The Hartree–Fock weight in SiH₂Cl⁻, from energy moments

SiH₂Cl⁻ has the mirror plane yz, with z pointing from Si to Cl and the SiH₂ bisector tilted by ω from −z towards +y. It has Si–H = 1.56 Å, Si–Cl = 2.28 Å, ∠HSiH = 91° and ω = 81°. Ĥ is the Coulomb Hamiltonian of 14 electrons (20 more are frozen) in 10 orbitals: 9a′² 10a′² 11a′² 3a″² 12a′² 4a″² 13a′² of Hartree–Fock (RHF) in aug-cc-pVDZ, and the 3 virtual combinations closest to the STO-3G space. Its rounded integrals define a finite-basis problem, not the continuum one. Energies are in mEh, with totals counted from E(RHF) = −749.639 Eh. The Fock levels are 9a′ −858 (95% on Cl), 10a′ −470 (53% on Si), 11a′ −286 (70% on Cl), 3a″ −278 (56% on Cl), 12a′ −254 (93% on Cl), 4a″ −218, 13a′ −101 (77% on Si), 14a′ 463 (82% on Si), 5a″ 594 (67% on Si) and 15a′ 697 (59% on Si). Percentages are uncertified weights of orbitals on sets of like atoms and, below, of vectors in excitations i → a of the RHF determinant (only the largest are listed).

ψ is the lowest of 2528 ¹A′ states (in Cs), with energy E₀. Bound w = |⟨Φ|ψ⟩|², for the RHF determinant Φ, from its Lanczos coefficients a_k (diagonal) and b_k, which encode its energy moments, and a sharp floor under the second level. Bounds are rounded outwards. Widths are taken from the printed bounds; other table entries, intermediate steps and diagnostics use unrounded values.

As exceptions, (V/D)², the share of the variance and the share of the slack come from the printed numbers.

The second ¹A′ level (94% 13a′ → 14a′), rounded down, is β = 260. A verified Cholesky factorization of Ĥ − β plus a rank-one term proves that only ψ lies below it (this step needs the whole matrix, and is not timed below). So w is Φ's whole weight below 260. These are the heaviest excitations in ψ, each with the norm V and mean energy D of its part of ĤΦ, and the first-order weight (V/D)² (all uncertified):
excitation | coupling V | energy D | (V/D)² | weight in ψ
4a″ 13a′ → 5a″ 15a′ | 43 | 1151 | 0.0014 | 0.0019
13a′² → 5a″² | 44 | 925 | 0.0023 | 0.0019
10a′ 4a″ → 5a″ 15a′ | 53 | 1530 | 0.0012 | 0.0018
13a′² → 14a′² | 33 | 660 | 0.0025 | 0.0018
3a″ 4a″ → 5a″² | 45 | 1462 | 0.00095 | 0.0017

Their V² make up 23% of the variance, b₁² = 207.30². With a₁ = 0, Cantelli's inequality gives w ≥ 260²/(260² + 207.30²) ≈ 0.611. Next, a₂ = 1289.78, so the Ritz values are 644.89 ∓ √(644.89² + 207.30²) = −32.50 and 1322.28. As E₀ is below the first, averaging (Ĥ − 1322.28)² in Φ gives w ≤ (207.30² + 1322.28²)/1354.78² ≈ 0.977 (Gauss). For the other side, the pivots of the Lanczos matrix minus β start from d₁ = −260, with d₂ = 1289.78 − 260 + 207.30²/260 = 1195.1. Closing the chain with a* = β + b₂²/d₂ = 260 + 419.65²/1195.1 = 407.4 makes β an eigenvalue, with the levels −45.4, 260 and 1482.6 (Gauss–Radau) and the lowest eigenvector (1, −0.2191, 0.2030). No spectrum with these moments has less weight below β (Chebyshev–Markov–Stieltjes), so w ≥ 1/(1 + 0.2191² + 0.2030²) ≈ 0.918.

Repeating this for 10 steps (43 ms to find a_k and b_k), the lowest levels also enclose E₀ (Lehmann, Ritz). The last column uses the uncertified w = 0.97005:
k | a_k | b_k | d_k | a* | E₀ ≥ | E₀ ≤ | w ≥ | w ≤ | width/(1 − w)
1 | 0 | 207 | −260 | 95 | −165.3 | 0 | 0.611 | 1 | 13
2 | 1290 | 420 | 1195 | 407 | −45.5 | −32.4 | 0.918 | 0.977 | 2.0
3 | 2084 | 823 | 1676 | 664 | −36.7 | −34.6 | 0.960 | 0.972 | 0.40
4 | 2400 | 1237 | 1736 | 1141 | −35.53 | −34.96 | 0.9670 | 0.9708 | 0.13
5 | 3090 | 1417 | 1948 | 1291 | −35.25 | −35.06 | 0.9689 | 0.9704 | 0.050
6 | 3876 | 1979 | 2586 | 1775 | −35.167 | −35.098 | 0.96960 | 0.97020 | 0.020
7 | 4344 | 2334 | 2569 | 2380 | −35.142 | −35.109 | 0.96982 | 0.97013 | 0.010
8 | 5728 | 2536 | 3348 | 2181 | −35.129 | −35.115 | 0.96994 | 0.97009 | 0.0050
9 | 5785 | 3019 | 3604 | 2789 | −35.1234 | −35.1170 | 0.969999 | 0.970071 | 0.0024
10 | 5846 | 2329 | 3057 | 2034 | −35.1209 | −35.1181 | 0.970027 | 0.970061 | 0.0011

At k = 3, 84% of the slack is in the lower bound, whose spectrum puts 0.015 at 260. The true second level has 1.9×10⁻⁶, and the heaviest excited levels have 0.0020 at 938 (13% 13a′² → 5a″²), 0.0014 at 1178 (24% 11a′ 4a″ → 5a″ 15a′) and 0.0015 at 1206 (21% 3a″ 13a′² → 14a′² 5a″), uncertified. Lowering β to 112 or 24 would leave w ≥ 0.936 or 0.805. Knowing E₀ = −35.12 would give Eckart's w ≥ 260/295.12 ≈ 0.88, and Gordon's w ≤ 1/(1 + (35.12/207.30)²) ≈ 0.973, and then [0.9636, 0.9706] at k = 2, [0.9689, 0.9702] at k = 3 and [0.96973, 0.97010] at k = 4.

Varying Si–Cl, with new orbitals each time:
Si–Cl | b₁ | a₂ | b₂ | β | w ≥ (Cantelli) | w at k = 2 | w later | heaviest excitation
2.00 Å | 209 | 1391 | 474 | 343 | 0.729 | [0.936, 0.979] | [0.9713, 0.9738] at k = 4 | 0.21% 4a″² → 5a″²
2.28 Å | 207 | 1290 | 420 | 260 | 0.611 | [0.918, 0.977] | [0.9670, 0.9708] at k = 4 | 0.19% 4a″ 13a′ → 5a″ 15a′
2.70 Å | 203 | 1214 | 389 | 187 | 0.458 | [0.886, 0.975] | [0.9646, 0.9674] at k = 5 | 0.33% 13a′² → 14a′²
3.10 Å | 201 | 1182 | 381 | 157 | 0.379 | [0.863, 0.974] | [0.9614, 0.9654] at k = 5 | 0.40% 13a′² → 14a′²
3.60 Å | 200 | 1163 | 382 | 143 | 0.337 | [0.845, 0.973] | [0.9584, 0.9631] at k = 5 | 0.41% 3a″² → 5a″²